The fourth gap of the optical lattice −3 cos 2x

An atom on the infinite line has H = −d²/dx² + V with V = −3 cos 2x, of period π, in recoil units. Bound the gap between bands 4 and 5.

Bounds are rounded outwards (lower ones down, upper ones up). Percentages, and bounds on the gap for this V, come from the printed numbers.

V is even, so by Floquet theory gap n lies between the levels aₙ and bₙ that grow out of cos nx and sin nx. Here they are a₄ and b₄, of period π. Adding the amplitudes gives V ≥ v = −3.

a₄ is the third level among 1, cos 2x, cos 4x, …, where
V × 1 = −3 cos 2x
V cos 2x = −1.5 − 1.5 cos 4x
V cos 4x = −1.5 cos 2x − 1.5 cos 6x
V cos 6x = −1.5 cos 4x − 1.5 cos 8x
Twice the mean of f(H − E)g, for f and g up to cos 6x, is the matrix

  [−2E, −3, 0, 0]
  [−3, 4 − E, −1.5, 0]
  [0, −1.5, 16 − E, −1.5]
  [0, 0, −1.5, 36 − E]

At E = 16.07778 its pivots in Gaussian elimination (exact in sign) are −32.2, −11.8, 0.113 and −0.00126. As three are negative, min–max gives a₄ < 16.07778. On the omitted waves H − E ≥ q² + v − E, where q ≥ 8 is the wave number. So the Schur complement is at least the matrix minus Σ uuᵀ/(q² + v − E), with u each wave's column of couplings. For the lower bound take E = 16.07749:

omitted | u | denominator
cos 8x | (0, 0, 0, −1.5) | 64 − 3 − 16.07749 = 44.92251

The entries that change are
(4, 4): 19.92251 − 2.25/44.92251 ≈ 19.872424

The pivots become −32.2, −11.8, 0.113 and 0.000808. As only two are negative, a₄ ≥ 16.07749.

b₄ is the second level among sin 2x, sin 4x, sin 6x, …, where
V sin 2x = −1.5 sin 4x
V sin 4x = −1.5 sin 2x − 1.5 sin 6x
V sin 6x = −1.5 sin 4x − 1.5 sin 8x
V sin 8x = −1.5 sin 6x − 1.5 sin 10x
Up to sin 8x the matrix is

  [4 − E, −1.5, 0, 0]
  [−1.5, 16 − E, −1.5, 0]
  [0, −1.5, 36 − E, −1.5]
  [0, 0, −1.5, 64 − E]

At E = 16.07319 its pivots are −12.1, 0.113, 0.0458 and −1.20. As two are negative, b₄ < 16.07319. For the lower bound take E = 16.07318:

omitted | u | denominator
sin 10x | (0, 0, 0, −1.5) | 100 − 3 − 16.07318 = 80.92682

The entries that change are
(4, 4): 47.92682 − 2.25/80.92682 ≈ 47.899017

The pivots become −12.1, 0.113, 0.0476 and 0.626. As only one is negative, b₄ ≥ 16.07318.

So 0.0043 ≤ a₄ − b₄ ≤ 0.0046. With other numbers of waves in each sector:

waves | b₄ | a₄ | uncertainty/gap | time
3 | [16.07316, 16.07345] | [16.05, 16.19] | 3241% | 2 ms
4 | [16.07318346, 16.07318363] | [16.07749, 16.07778] | 6.7% | 1 ms
5 | [16.07318347, 16.07318348] | [16.07751182, 16.07751198] | 0.0039% | 1 ms

The gap therefore lies in [0.00432834, 0.00432851]. Against a₄ ≈ 16.07751183 (from a more precise calculation), the upper bound from four waves, 16.07777300, is 0.00026117 too high and the lower one, 16.07749450, is 0.00001733 too low. Aronszajn's projection of V − v on the same waves leaves it 0.00000831 too low.

Perturbatively, a₄ − b₄ is about twice the amplitude for scattering from wave number −4 to 4. Keeping only forward steps:
−4 → −2 → 0 → 2 → 4: (−1.5)×(−1.5)×(−1.5)×(−1.5)/(12×16×12) ≈ 0.002197
Twice that is about 0.00439, which is 1.01 times the true value.

Changing one amplitude:

amplitude of cos 2x | a₄ − b₄
−0.75 | [0.000017, 0.000018]
−1.5 | [0.000273, 0.000274]
−3 | [0.00432, 0.00433]
−6 | [0.0660, 0.0661]